Lowest energy at 3 flux quanta per cell in a rectangular lattice with plane group pm

A spinless charge in the infinite plane has H = (−i∇ − A)² + V, with

V = 0.05 C₁ − 0.05 C₂ − 0.05 C₃
C₁ = cos y
C₂ = sin y
C₃ = cos x cos y

The coordinates are the phases bᵢ·r of the cell's reciprocal basis, so ∇² = ∂x² + 1.5∂y², with energies in units of ħ²b₁²/2m. Reciprocal vectors G = (h, j) have integer entries, and |G|² = h² + 1.5j². Lengths are in units of 1/b₁. The field B = curl A is uniform, and B times the cell's area is 2π × 3. Bound the bottom E₀ of the spectrum.

Bounds are rounded outwards (lower ones down, upper ones up) unless marked ≈, and the factors exp(−X/2) and √(1 − exp(−X)) below are rounded up. Percentages come from the printed numbers.

The cell's area is 4π²/√1.5, so B ≈ 0.584772601, and without V the Landau levels are (2n + 1)B. Term by term V ≥ −(0.05×1 + 0.05×1 + 0.05×1) = −0.15, and subdividing the cell proves V ≥ v = −0.112. Hence E₀ ≥ B + v ≥ 0.4727. By the diamagnetic inequality, E₀ is also at least its value with no field, which plane waves put above −0.0020. To mix the two, let K = (−i∇ − A)² ≥ B and write H = 0.9K + (0.1K + V). The bracket is at least the bottom of −0.1∇² + V, which plane waves put above −0.0183. So E₀ ≥ 0.9B − 0.0183 ≥ 0.5079, better than either.

Let P project on the lowest Landau level. It turns a wave exp(iG·r) into exp(−X/2) times a unitary, with X = |G|²/2B. These are the waves of V and V²:

wave | G² | sum of coefficients' sizes ≤ | X | exp(−X/2) ≤
C₁ | 1.5 | 1 | 1.283 | 0.527
C₂ | 1.5 | 1 | 1.283 | 0.527
C₃ | 2.5 | 1 | 2.138 | 0.344
C₄ = cos x | 1 | 1 | 0.855 | 0.653
C₅ = cos 2x | 4 | 1 | 3.42 | 0.181
C₆ = cos 2y | 6 | 1 | 5.13 | 0.077
C₇ = sin 2y | 6 | 1 | 5.13 | 0.077
C₈ = cos x cos 2y | 7 | 1 | 5.99 | 0.051
C₉ = cos x sin 2y | 7 | 1 | 5.99 | 0.051
C₁₀ = cos 2x cos 2y | 10 | 1 | 8.55 | 0.014

So ‖PVP‖ ≤ 0.05×0.527 + 0.05×0.527 + 0.05×0.344 = 0.0699. Each wave leaks out of the level with amplitude √(1 − exp(−X)), so the squared coupling to higher levels is at most (0.05×0.851 + 0.05×0.851 + 0.05×0.94)² ≤ 0.01746. It's also at most ‖PV²P‖, and
V² = 0.003125 − 0.0025 C₄ + 0.000625 C₅ + 0.000625 C₆ − 0.0025 C₇ − 0.0025 C₈ + 0.0025 C₉ + 0.000625 C₁₀
makes that at most 0.003125 + 0.0025×0.653 + 0.000625×0.181 + 0.000625×0.077 + 0.0025×0.077 + 0.0025×0.051 + 0.0025×0.051 + 0.000625×0.014 ≤ 0.00538. The two blocks of H are at least B − 0.0699 ≥ 0.51487 and 3B + v ≥ 1.64231. The 2×2 matrix with that diagonal and squared coupling 0.00538 gives E₀ ≥ 0.5101, the best so far. From above, the level's Gaussian state damps each wave by exp(−X). Centred at (1, 5/6)π, where C₁ ≈ −0.866, C₂ ≈ 0.500 and C₃ ≈ 0.866, it gives E₀ ≤ 0.5608.

The unitaries for (1, 0) and (0, 1) commute up to exp(±2πi × 1/3), so they reduce to 3×3 clock and shift matrices, times phases exp(iθ₁) and exp(iθ₂). Now let P keep N levels. At each θ, Ritz's method gives an upper bound. Any E < (2N + 1)B + v is a lower one if no eigenvalue falls below it on subtracting [PV²P − (PVP)²]/[(2N + 1)B + v − E] (Schur). The best state's energy is stationary in θ, so a grid of half-spacing δ misses it by at most ½Σ|V(G)|(|h| + |j|)²δ² ≈ 0.135δ², an allowance that the lower bounds include.

N | (2N + 1)B + v | E₀ ≥ | E₀ ≤ | width/(B − E₀) | allowance for θ | time
1 | 1.64 | 0.5442 | 0.5462 | 5.1% | 5.1×10⁻⁵ | 0.3 s
2 | 2.81 | 0.54511 | 0.54590 | 2.0% | 5.7×10⁻⁶ | 0.4 s
4 | 5.15 | 0.545235 | 0.545299 | 0.16% | 5.7×10⁻⁶ | 0.5 s
8 | 9.83 | 0.5452396 | 0.5452456 | 0.015% | 5.7×10⁻⁶ | 0.7 s

So 0.5452396 ≤ E₀ ≤ 0.5452456, and the lattice lowers the energy by between 0.0395270 and 0.0395331. The lowest level's upper bound alone finds 98% of the proved 0.0395270. At other fields:

flux quanta | B | E₀ | B − E₀
0 | 0 | [−0.0020, −0.0019] | [0.0019, 0.0020]
2 | 0.38985 | [0.3604, 0.3607] | [0.0291, 0.0295]
3 | 0.584772601 | [0.5452396, 0.5452456] | [0.0395270, 0.0395331]
6 | 1.16955 | [1.1106, 1.1109] | [0.0586, 0.0590]